Is the CCSD density matrix that of any state? Singlet AlH₂⁻ with H1–Al–H2 at 150°, (6e, 6o)

The model geometry, chosen for the singlet, is C2v, with these bond lengths in Å: each Al–H 1.71. Angle: H1–Al–H2 92°. From there the angle H1–Al–H2 is set to 150°. H is the Coulomb Hamiltonian of 6 electrons in the 6 natural orbitals of a ¹A₁ CASSCF/cc-pVTZ solution, with 5 inner orbitals (3 a₁, 1 b₁, 1 b₂) kept full. This finite model is defined by its integrals in double precision, and its lower bounds say nothing about the continuum.

Orbitals (C2v labels; main atomic weights):
1 (a₁): σ(Al–H); H 1s 55%, Al 3s 37%
2 (b₂): σ(Al–H); H 1s 60%, Al 3p 39%
3 (a₁): on Al; Al 3p 54%, Al 3s 36%
4 (b₁): Al 3pπ
5 (a₁): σ*(Al–H); H 1s 39%, Al 3p 30%
6 (b₂): σ*(Al–H); Al 3p 46%, H 1s 36%, non-valence 18%

The determinant Φ with occupations |222000⟩ lies at −242.9713 hartree. E is H's lowest singlet eigenvalue, in millihartree (mEh) from there, and −E will be called the correlation energy. Which positivity conditions do the CCSD moments break, and does that take the CCSD energy below E?

Energy bounds are rounded outwards (lower ones down, upper ones up), and the Hartree–Fock, MP2, CCSD and CCSD(T) energies towards E. The bounds' gaps, and the percentages that follow, come from the printed numbers.

⟨H⟩ is linear in the one- and two-electron density matrices (the moments), so its minimum under conditions that every state obeys is a lower bound, here certified in interval arithmetic. The minimizing moments are called the optimum. With annihilators a, occupations n = a†a and their total N, ⟨B†B⟩ ≥ 0 for any linear combination B of monomials aa (D), a†a† (Q) or a†a (G). For aaa (T1) or a†aa (T2), the three-electron terms cancel in ⟨B†B + BB†⟩ ≥ 0. The moments are spin-invariant, and obey the sum rules ⟨X(N − 6)⟩ = ⟨XS_z⟩ = 0 for X = 1 or a†a.

Full CI (56 ¹A₁ functions) gives a state Ψ with the leading weights |222000⟩ 0.841, |220200⟩ 0.125, |112011⟩ 0.010, |202020⟩ 0.0067, |022020⟩ 0.0049, |211011⟩ 0.0025. Ψ proves E ≤ −60.286 and is numerically exact, so a lower bound's gap to that is its own slack. MP2, CCSD (iterated from the CISD amplitudes) and CCSD(T) are floating-point values for the same H, on the restricted Hartree–Fock solution that Φ relaxes to. Its HOMO–LUMO gap is 0.27 hartree. In mEh from Φ, it lies at −0.264, MP2 at −29.728, CCSD at −60.086 and CCSD(T) at −60.207.

The CCSD moments are symmetrized matrix elements between its left (Λ) and right states. They obey the sum rules and give its energy, but since the two states differ, squares need not be positive. Like the optima, they are uncertified. In this selection, n with no arrow counts both spins, and S is an orbital's spin.
rounded mean of | Ψ | CCSD | DQG+T1+T2 | DQG
n₁ | 1.971 | 1.971 | 1.971 | 1.967
n₂ | 1.966 | 1.966 | 1.966 | 1.965
n₃ | 1.737 | 1.744 | 1.737 | 1.731
n₄ | 0.258 | 0.252 | 0.258 | 0.264
n₅ | 0.046 | 0.046 | 0.046 | 0.051
n₆ | 0.022 | 0.022 | 0.022 | 0.023
a†₄↑a†₄↓a₃↓a₃↑ | −0.333 | −0.330 | −0.333 | −0.333
a†₅↑a†₅↓a₂↓a₂↑ | −0.087 | −0.086 | −0.087 | −0.083
a†₅↑a†₅↓a₁↓a₁↑ | −0.075 | −0.075 | −0.075 | −0.082
S₅·S₆ | −0.010 | −0.011 | −0.010 | −0.010
S₁·S₂ | −0.009 | −0.009 | −0.009 | −0.005

An eigenvalue is the least value of a condition's mean square over B with coefficients of norm 1. For the CCSD moments:
condition | eigenvalue | its operator B
D | −0.00007 | 0.74 a₆↓a₆↑ − 0.58 a₄↓a₄↑ + 0.26 a₅↓a₅↑ − 0.21 a₃↓a₃↑ + …
Q | −0.00033 | 0.52 a†₁↑a†₃↓ − 0.52 a†₁↓a†₃↑ − 0.45 a†₂↑a†₂↓ − 0.45 a†₁↑a†₁↓ − 0.22 a†₃↑a†₃↓ + …
G | −0.00023 | 0.61 a†₁↑a₅↓ − 0.58 a†₃↑a₅↓ − 0.54 a†₂↑a₆↓ + …
T1 | −0.00007 | 0.52 a₆↑a₃↑a₂↓ − 0.50 a₆↑a₃↓a₂↑ + 0.32 a₆↑a₂↓a₁↑ − 0.32 a₅↑a₁↓a₁↑ + 0.30 a₅↑a₃↓a₃↑ + …
T2 | −0.0015 | 0.47 n₄↑a₃↑ + 0.47 n₄↓a₃↑ − 0.37 a†₃↓a₄↓a₄↑ + 0.19 n₅↓a₁↑ + 0.19 n₅↑a₁↑ + …

CCSD violates Q, for example on orbitals 1 [σ(Al–H)], 3 [on Al] and 4 [Al 3pπ]. Take B₁ = a†₄↑a†₄↓, B₂ = a†₁↑a†₁↓ and B₃ = a†₁↑a†₃↓.
rounded mean of | Ψ | CCSD
B₁†B₁ = (1−n₄↑)(1−n₄↓) = 1 − n₄↑ − n₄↓ + n₄↑n₄↓ | 0.870801 | 0.874111
B₂†B₂ = (1−n₁↑)(1−n₁↓) = 1 − n₁↑ − n₁↓ + n₁↑n₁↓ | 0.007064 | 0.006968
B₃†B₃ = (1−n₁↑)(1−n₃↓) = 1 − n₁↑ − n₃↓ + n₁↑n₃↓ | 0.003176 | 0.001541
B₁†B₂ = a₄↓a₄↑a†₁↑a†₁↓ = a†₁↑a†₁↓a₄↓a₄↑ | −0.009054 | −0.009031
B₁†B₃ = a₄↓a₄↑a†₁↑a†₃↓ = a†₁↑a†₃↓a₄↓a₄↑ | 0.016160 | 0.018925
B₂†B₃ = −(1 − n₁↑)a†₃↓a₁↓ | 0.002439 | 0.002648
For B = B₁ + 14B₂ − 33B₃, the last column gives ⟨B†B⟩ = 0.874111 + 196×0.006968 + 1089×0.001541 − 28×0.009031 − 66×0.018925 − 924×0.002648 = −0.030682, against 2.140301 in Ψ.

CCSD violates G, for example on orbitals 1 [σ(Al–H)], 3 [on Al] and 4 [Al 3pπ]. Take B₁ = a†₄↓a₃↓, B₂ = a†₄↓a₁↓ and B₃ = a†₁↑a₄↑.
rounded mean of | Ψ | CCSD
B₁†B₁ = n₃↓(1−n₄↓) = n₃↓ − n₃↓n₄↓ | 0.86807 | 0.87134
B₂†B₂ = n₁↓(1−n₄↓) = n₁↓ − n₁↓n₄↓ | 0.85863 | 0.86016
B₃†B₃ = (1−n₁↑)n₄↑ = n₄↑ − n₁↑n₄↑ | 0.00214 | 0.00046
B₁†B₂ = (1 − n₄↓)a†₃↓a₁↓ | −0.00556 | −0.00604
B₁†B₃ = a†₃↓a₄↓a†₁↑a₄↑ = a†₁↑a†₃↓a₄↓a₄↑ | 0.01616 | 0.01892
B₂†B₃ = a†₁↓a₄↓a†₁↑a₄↑ = a†₁↑a†₁↓a₄↓a₄↑ | −0.00905 | −0.00903
For B = 2B₁ − B₂ − 79B₃, the last column gives ⟨B†B⟩ = 4×0.87134 + 0.86016 + 6241×0.00046 + 4×0.00604 − 316×0.01892 − 158×0.00903 = −0.16492, against 11.17243 in Ψ.

The lower bounds L are:
conditions | L | gap over −E | seconds
DQ | −84.869 | 41% | 0.02
DQG | −62.337 | 3.4% | 0.04
DQG+T1 | −60.745 | 0.76% | 0.06
DQG+T1+T2 | −60.301 | 0.025% | 0.3
Each comes with an identity ⟨H⟩ − L = a sum of squares, which holds for any moments that obey the sum rules. Split by condition, the certificates found give, in mEh:
certificate | moments | D | Q | G | T1 | T2 | rounding | ⟨H⟩ − L
DQ | Ψ | 13.703 | 10.880 | – | – | – | 0.000 | 24.583
DQ | CCSD | 14.196 | 10.588 | – | – | – | −0.001 | 24.783
DQG | Ψ | 0.385 | 0.273 | 1.392 | – | – | 0.001 | 2.051
DQG | CCSD | 0.352 | 0.341 | 1.559 | – | – | −0.001 | 2.251
DQG+T1 | Ψ | 0.014 | 0.025 | 0.184 | 0.236 | – | 0.000 | 0.459
DQG+T1 | CCSD | 0.025 | 0.013 | 0.360 | 0.262 | – | −0.001 | 0.659
DQG+T1+T2 | Ψ | 0.002 | 0.001 | 0.001 | 0.000 | 0.010 | 0.001 | 0.015
DQG+T1+T2 | CCSD | 0.012 | 0.007 | 0.006 | 0.003 | 0.187 | 0.000 | 0.215

CCSD is at least 0.200 mEh above E (about 0.33% of −E), although no state has its moments. CCSD(T) is at least 0.079 mEh above E (about 0.13% of −E). MP2 is at least 30.558 mEh above E (about 51% of −E).